A sum of squares for an Anderson impurity model on two triangles that share a side

The operator cᵢσ removes an electron of spin σ, with nᵢσ = c†ᵢσcᵢσ and nᵢ = nᵢ↑ + nᵢ↓. Summing over both spins, over all sites and over the bonds 1–2, 1–3, 2–3, 2–4, 3–4, H = −Σ t(c†ᵢσcⱼσ + h.c.) + Σ U nᵢ↑nᵢ↓ + Σ ε nᵢ. There are N particles. Enclose the lowest eigenvalue E₀ for
  t = 1 on 2–3 and −2 elsewhere; U = 8 on site 2 and 0 elsewhere; ε = −6 on site 2 and 0 elsewhere; N = 3

The aim is to write the energy as a constant plus squares A†A, whose means cannot be negative. H is unchanged by complex conjugation, ↑ ↔ ↓ and the site permutation (1 4). Average the ground state over the group that these generate, and write ≃ between operators that then have equal means. Then H ≃ −12n₂↑ + 16c†₁↑c₂↑ + 16c†₁↑c₃↑ − 4c†₂↑c₃↑ + 8n₂↑n₂↓. Take
  A₁ = 10c₁↑ + 4c₂↑ + 10c₃↑ + 7c₄↑
    A₁†A₁ = 100n₁↑ + 16n₂↑ + 100n₃↑ + 49n₄↑ + (40c†₁↑c₂↑ + 100c†₁↑c₃↑ + 70c†₁↑c₄↑ + 40c†₂↑c₃↑ + 28c†₂↑c₄↑ + 70c†₃↑c₄↑ + h.c.) ≃ 149n₁↑ + 16n₂↑ + 100n₃↑ + 136c†₁↑c₂↑ + 340c†₁↑c₃↑ + 140c†₁↑c₄↑ + 80c†₂↑c₃↑
  A₂ = 4c†₁↑ − 10c†₂↑ − 4c†₃↑ + 4c†₄↑ + 5n₂↓c†₂↑
    A₂†A₂ = 148 − 16n₁↑ − 100n₂↑ − 75n₂↓ − 16n₃↑ − 16n₄↑ + 75n₂↑n₂↓ + (40c†₁↑c₂↑ + 16c†₁↑c₃↑ − 16c†₁↑c₄↑ − 40c†₂↑c₃↑ + 40c†₂↑c₄↑ + 16c†₃↑c₄↑ − 20n₂↓c†₁↑c₂↑ + 20n₂↓c†₂↑c₃↑ − 20n₂↓c†₂↑c₄↑ + h.c.) ≃ 148 − 32n₁↑ − 175n₂↑ − 16n₃↑ + 160c†₁↑c₂↑ + 64c†₁↑c₃↑ − 32c†₁↑c₄↑ − 80c†₂↑c₃↑ + 75n₂↑n₂↓ − 80n₂↑c†₁↓c₂↓ + 40n₂↑c†₂↓c₃↓
  A₃ = c†₂↑c₃↑ − 3c†₂↓c₄↓ − 6n₂↑n₂↓
    A₃†A₃ = n₃↑ + 9n₄↓ + 36n₂↑n₂↓ − n₂↑n₃↑ − 9n₂↓n₄↓ + (18n₂↑c†₂↓c₄↓ − 6n₂↓c†₂↑c₃↑ + 3c†₂↑c†₄↓c₃↑c₂↓ + h.c.) ≃ 9n₁↑ + n₃↑ − 9n₁↑n₂↑ + 36n₂↑n₂↓ − n₂↑n₃↑ + 36n₂↑c†₁↓c₂↓ − 12n₂↑c†₂↓c₃↓ − 6c†₁↑c†₂↓c₃↓c₂↑
  A₄ = 5c†₁↓c†₂↑ + 6c†₂↑c†₃↓ − 4c†₂↑c†₄↓ (a Q condition, as squares of pairs c†c† are called)
    A₄†A₄ = 77 − 25n₁↓ − 77n₂↑ − 36n₃↓ − 16n₄↓ + 25n₁↓n₂↑ + 36n₂↑n₃↓ + 16n₂↑n₄↓ + (30c†₁↓c₃↓ − 20c†₁↓c₄↓ + 24c†₃↓c₄↓ − 30n₂↑c†₁↓c₃↓ + 20n₂↑c†₁↓c₄↓ − 24n₂↑c†₃↓c₄↓ + h.c.) ≃ 77 − 41n₁↑ − 77n₂↑ − 36n₃↑ + 108c†₁↑c₃↑ − 40c†₁↑c₄↑ + 41n₁↑n₂↓ + 36n₂↑n₃↓ − 108n₂↑c†₁↓c₃↓ + 40n₂↑c†₁↓c₄↓
  A₅ = 5c†₁↑c₂↓ − 7c†₂↑c₂↓ − 6c†₃↑c₂↓ + 4c†₄↑c₂↓ (a G condition, as squares of one-body operators are called)
    A₅†A₅ = 126n₂↓ − 25n₁↑n₂↓ − 49n₂↑n₂↓ − 36n₂↓n₃↑ − 16n₂↓n₄↑ + (35n₂↓c†₁↑c₂↑ + 30n₂↓c†₁↑c₃↑ − 20n₂↓c†₁↑c₄↑ − 42n₂↓c†₂↑c₃↑ + 28n₂↓c†₂↑c₄↑ + 24n₂↓c†₃↑c₄↑ + h.c.) ≃ 126n₂↑ − 41n₁↑n₂↓ − 49n₂↑n₂↓ − 36n₂↑n₃↓ + 126n₂↑c†₁↓c₂↓ + 108n₂↑c†₁↓c₃↓ − 40n₂↑c†₁↓c₄↓ − 84n₂↑c†₂↓c₃↓
  (Σn − 3) ≃ −3 + 4n₁↑ + 2n₂↑ + 2n₃↑, whose mean is 0
Let W = A₁†A₁ + 3A₂†A₂ + 3A₃†A₃ + A₄†A₄ + A₅†A₅ − 10(Σn − 3), and compare it with the energy term by term:
operator | coefficient in W | in 40H
c†₁↑c₂↑ | 136 + 3·160 = 616 | 640
c†₁↑c₃↑ | 340 + 3·64 + 108 = 640 | 640
c†₂↑c₃↑ | 80 + 3·(−80) = −160 | −160
n₂↑n₂↓ | 3·75 + 3·36 − 49 = 284 | 320
n₂↑ | 16 + 3·(−175) − 77 + 126 − 10·2 = −480 | −480
n₁↑ | 149 + 3·(−32) + 3·9 − 41 − 10·4 = −1 | 0
c†₁↑c₄↑ | 140 + 3·(−32) − 40 = 4 | 0
n₃↑ | 100 + 3·(−16) + 3 − 36 − 10·2 = −1 | 0
n₂↑c†₁↓c₂↓ | 3·(−80) + 3·36 + 126 = −6 | 0
n₂↑c†₂↓c₃↓ | 3·40 + 3·(−12) − 84 = 0 | 0
n₂↑n₃↑ | 3·(−1) = −3 | 0
c†₁↑c†₂↓c₃↓c₂↑ | 3·(−6) = −18 | 0
n₁↑n₂↑ | 3·(−9) = −27 | 0
n₁↑n₂↓ | 41 − 41 = 0 | 0
n₂↑c†₁↓c₃↓ | −108 + 108 = 0 | 0
n₂↑c†₁↓c₄↓ | 40 − 40 = 0 | 0
n₂↑n₃↓ | 36 − 36 = 0 | 0
1 | 3·148 + 77 − 10·(−3) = 551 | 0
So 40H ≃ W − 551 + n₁↑ + n₃↑ + 24c†₁↑c₂↑ − 4c†₁↑c₄↑ + 27n₁↑n₂↑ + 36n₂↑n₂↓ + 3n₂↑n₃↑ + 6n₂↑c†₁↓c₂↓ + 18c†₁↑c†₂↓c₃↓c₂↑. As ⟨W⟩ ≥ 0 and products of n's have means in [0, 1] and the other terms in [−½, ½], E₀ ≥ (−551 − 12 − 2 − 3 − 9)/40 = −14.425.

For an upper bound, take the state (unnormalized; a ket lists its sites' occupations 0, ↑, ↓ or 2, and its own creation operators stand in the order of those sites, ↑ before ↓):
  2|2↑00⟩ + 2|↑200⟩ + 2|↑↑↓0⟩ − 2|↑↑0↓⟩ − 3|↓↑↑0⟩ + 2|↓↑0↑⟩ − 3|02↑0⟩ + 2|020↑⟩ + 4|0↑20⟩ − 3|0↑↑↓⟩ + 2|0↑↓↑⟩ + 2|0↑02⟩ on sites 1, 2, 3 and 4, with ⟨c†₁↑c₂↑⟩ = ⟨c†₂↑c₃↑⟩ = ⟨c†₂↑c₄↑⟩ = 0, ⟨c†₁↓c₂↓⟩ = ⟨c†₂↓c₄↓⟩ = −17/75, ⟨c†₁↑c₃↑⟩ = ⟨c†₃↑c₄↑⟩ = −26/75, ⟨c†₁↓c₃↓⟩ = ⟨c†₃↓c₄↓⟩ = −4/15, ⟨c†₂↓c₃↓⟩ = 4/15, ⟨n₂↑n₂↓⟩ = ⟨n₂↓⟩ = 17/75, ⟨n₂↑⟩ = 1
This gives 8·(−17/75) + 8·(−26/75) + 8·(−4/15) − 2·(4/15) = −544/75 from the hopping, 8·(17/75) = 136/75 from the interaction and −6 − 6·(17/75) = −184/25 from the site terms. So ⟨H⟩ = −64/5 = −12.8.

Hence −14.425 ≤ E₀ ≤ −12.8, a gap of 22% of the energy that the trial state gains by hopping (7.253). Numerically (uncertified) E₀ ≈ −13.2169, so the lower bound has 74% of the slack. Of the unrounded lower bound's slack in the ground state, in shares rounded to add up, the squares in turn hold 2%, 9%, 14%, 4%, 7%, and the leftover terms 64%.